Weighted clusters for a compass–Heisenberg-type model on the rhombus-decorated triangular lattice, K = (−1, −1), J = 0.1

Spins 1/2 with Pauli matrices σ = (X, Y, Z) sit on the infinite triangular lattice with every bond replaced by two paths of two bonds. Its 2D cell has seven sites (A, B1 to B4, C1, C2), and B2(0,1) is B2 shifted by (0,1) cells. Each cell's twelve bonds form two symmetry classes:
class 1, K₁ = −1: x-bonds A–B1, A–B2(0,1), A–B3, A–B4; y-bonds A–B1(−1,1), A–B2, A–B3(1,−1), A–B4(0,1) (making a connected net)
class 2, K₂ = −1: x-bonds A–C1(−1,0), A–C2; y-bonds A–C1, A–C2(−1,0) (making one-dimensional strands)
H = Σ K σᵞᵢσᵞⱼ + J Σ σᵢ·σⱼ counts each bond once, with J = 0.1. Here γ is the bond's own axis. Bound the ground-state energy per site, e.

Bounds are rounded outwards (lower ones down, upper ones up). Gaps and percentages come from the printed numbers.

Let k₁, k₂ be the means of ⟨σᵞσᵞ⟩ over each class and c₁, c₂ those of ⟨σ·σ⟩ over each class. Then e = −(8/7)k₁ − (4/7)k₂ + (4/35)c₁ + (2/35)c₂. A symmetry that permutes the bonds' axes permutes X, Y and Z with them, by a rotation that includes time reversal if the permutation is odd. One bond is diagonal in Bell states, with levels 0.7, 1.1, −0.9, −0.9. Term by term, e ≥ −(12/7) × 0.9 > −1.5429.

Any state bounds e from above. These repeat a unit along the given cell vectors, perhaps with commuting or disjoint gates on top, so that interval arithmetic can evaluate them on the infinite lattice.
optimized unit | repeated by | e ≤
21 unentangled spins | (1,1) (1,−2) | −0.8071
21 spins with 36 commuting gates exp(−iθSᶻSᶻ), one a bond, in local axes | (1,1) (1,−2) | −0.8518
one 16-site and one 12-site cluster | (2,−2) (1,1) | −0.8411
one 11-site and one 10-site cluster joined by three 4-site gates | (1,1) (1,−2) | −0.8526

For Anderson's cluster bound, spread one cell's total couplings, −8 for k₁, −4 for k₂, 0.8 for c₁ and 0.4 for c₂, over the matching terms in a cluster, to make an operator W. Averaged over its symmetry copies, ⟨W⟩ = 7e in the ground state, so e ≥ λ/7 for its lowest eigenvalue λ. The weights can be tuned, and other terms added with weights that cancel over equivalent places, since neither changes that average. These are six of 49 clusters tried with tuned weights, each the best trade-off of bound and simplicity in its size range, except V, picked as a weaker contrast:
I, B1 with its two neighbours and two further sites: B1, A, A(1,−1), C2(−1,0), C2(1,−1)
II, a hexagon with one of its 27 neighbours: A, B1, A(1,−1), B2(1,0), A(1,0), C1, C2
III, a hexagon with three of its 27 neighbours: A, B1, A(1,−1), B2(1,0), A(1,0), C1, C2, B4(1,0), B3(1,−1)
IV, a hexagon with five of its 27 neighbours: A, B1, A(1,−1), B2(1,0), A(1,0), C1, C2, B4(1,0), B3(1,−1), B1(0,1), B2(0,1)
V, a class-2 bond with eight of its twelve neighbours and one further site: A, C1(−1,0), C2(−1,0), A(−1,0), C1, C2, B3, B4, B4(0,1), B3(1,−1), A(1,0)
VI, a class-2 square with eight of its 20 neighbours and two further sites: A, C1, A(1,0), C2, B1, B1(0,1), B2(1,0), B2(0,1), B3(1,0), B4(1,0), B4(0,1), B3(1,−1), A(0,1), A(1,−1)

The table has certified lower bounds on e, with the number of free weights in brackets. The gap is from a row's best bound to the best trial state's energy, relative to that energy's magnitude, 0.8526.
cluster | sites | bonds by class | equal weights | tuned weights | added pair terms | added four-site terms | gap | seconds
I | 5 | 2+2 | −1.0705 | none free | none free | none free | 26% | <0.1
II | 7 | 4+4 | −1.0197 | −1.0055 (4) | −0.9992 (11) | −0.9982 (35) | 17% | 0.3
III | 9 | 8+4 | −0.9740 | −0.9740 (2) | −0.9740 (4) | not run | 14% | <0.1
IV | 11 | 10+4 | −0.9642 | −0.9530 (10) | −0.9490 (48) | not run | 11% | 7
V | 11 | 4+8 | −1.0488 | −1.0452 (6) | −1.0346 (19) | not run | 21% | 1
VI | 14 | 16+4 | −0.9332 | −0.9291 (2) | −0.9291 (4) | not run | 9.0% | 14
On VI, tuned weights close 5.1% of the gap from −0.9332 and added pair terms none. The 9 sites of III beat the 11 of V by 0.0606.

Number the sites of VI from 1 to 14. Each row's terms share its weight evenly.
for | terms | equal weight | mean in a ground state of that W | tuned weight
k₁ | 1–5, 1–8, 1–11, 1–12, 3–6, 3–7, 3–9, 3–10 | −4 | 0.548 | −4.8
k₁ | 5–14, 6–13, 7–14, 8–13, 9–13, 10–14, 11–13, 12–14 | −4 | 0.617 | −3.2
k₂ | 1–2, 1–4, 2–3, 3–4 | −4 | 0.605 | −4
c₁ | 1–5, 1–8, 1–11, 1–12, 3–6, 3–7, 3–9, 3–10 | 0.4 | 0.470 | 0.4
c₁ | 5–14, 6–13, 7–14, 8–13, 9–13, 10–14, 11–13, 12–14 | 0.4 | 0.545 | 0.4
c₂ | 1–2, 1–4, 2–3, 3–4 | 0.4 | 0.357 | 0.4
Equal weights let k₁ be 0.548 on 1–5 but 0.617 on the equivalent 5–14. Tuning gives these two terms the weights −0.60 and −0.40, and both means become 0.585 in a mixture of the tuned W's lowest states. With these rounded weights, interval Cholesky factorization proves W ≥ −6.5037, so e ≥ −0.9291.

So −0.9291 ≤ e ≤ −0.8526, which is 0.0455 to 0.1220 below the unentangled state's −0.8071.
uncertified mean | optimum of cluster VI | best trial state | difference × coefficient in e
k₁ | 0.5850 | 0.5396 | 0.0519
k₂ | 0.5903 | 0.5314 | 0.0337
c₁ | 0.5018 | 0.3924 | −0.0125
c₂ | 0.3406 | 0.4016 | 0.0035
The last column adds up to 0.0766, which differs from cluster VI's gap of 0.0765 owing to rounding.

Retuning cluster IV, without added terms, at other values of J gives these bounds, beside its uncertified means:
J | e ≥ | k₁ | k₂ | c₁ | c₂
−0.5 | −1.8355 | 0.58 | 0.58 | 0.98 | 0.98
−0.3 | −1.5029 | 0.59 | 0.59 | 0.96 | 0.96
−0.1 | −1.1801 | 0.60 | 0.60 | 0.91 | 0.90
0.3 | −0.8073 | 0.58 | 0.57 | 0.38 | 0.30
0.5 | −0.8572 | 0.00 | 0.00 | −1.00 | −1.00
0.9 | −1.6777 | −0.19 | −0.18 | −1.30 | −1.27
Used as a trial state at another J, the original ground state has energy e + ((8/7)c₁ + (4/7)c₂)(J − 0.1), which can't be below that row's bound. Since e ≤ −0.8526, J = 0.3 gives (8/7)c₁ + (4/7)c₂ ≥ (−0.8073 + 0.8526)/0.2 ≥ 0.226 and J = −0.3 gives (8/7)c₁ + (4/7)c₂ ≤ (−1.5029 + 0.8526)/(−0.4) ≤ 1.626.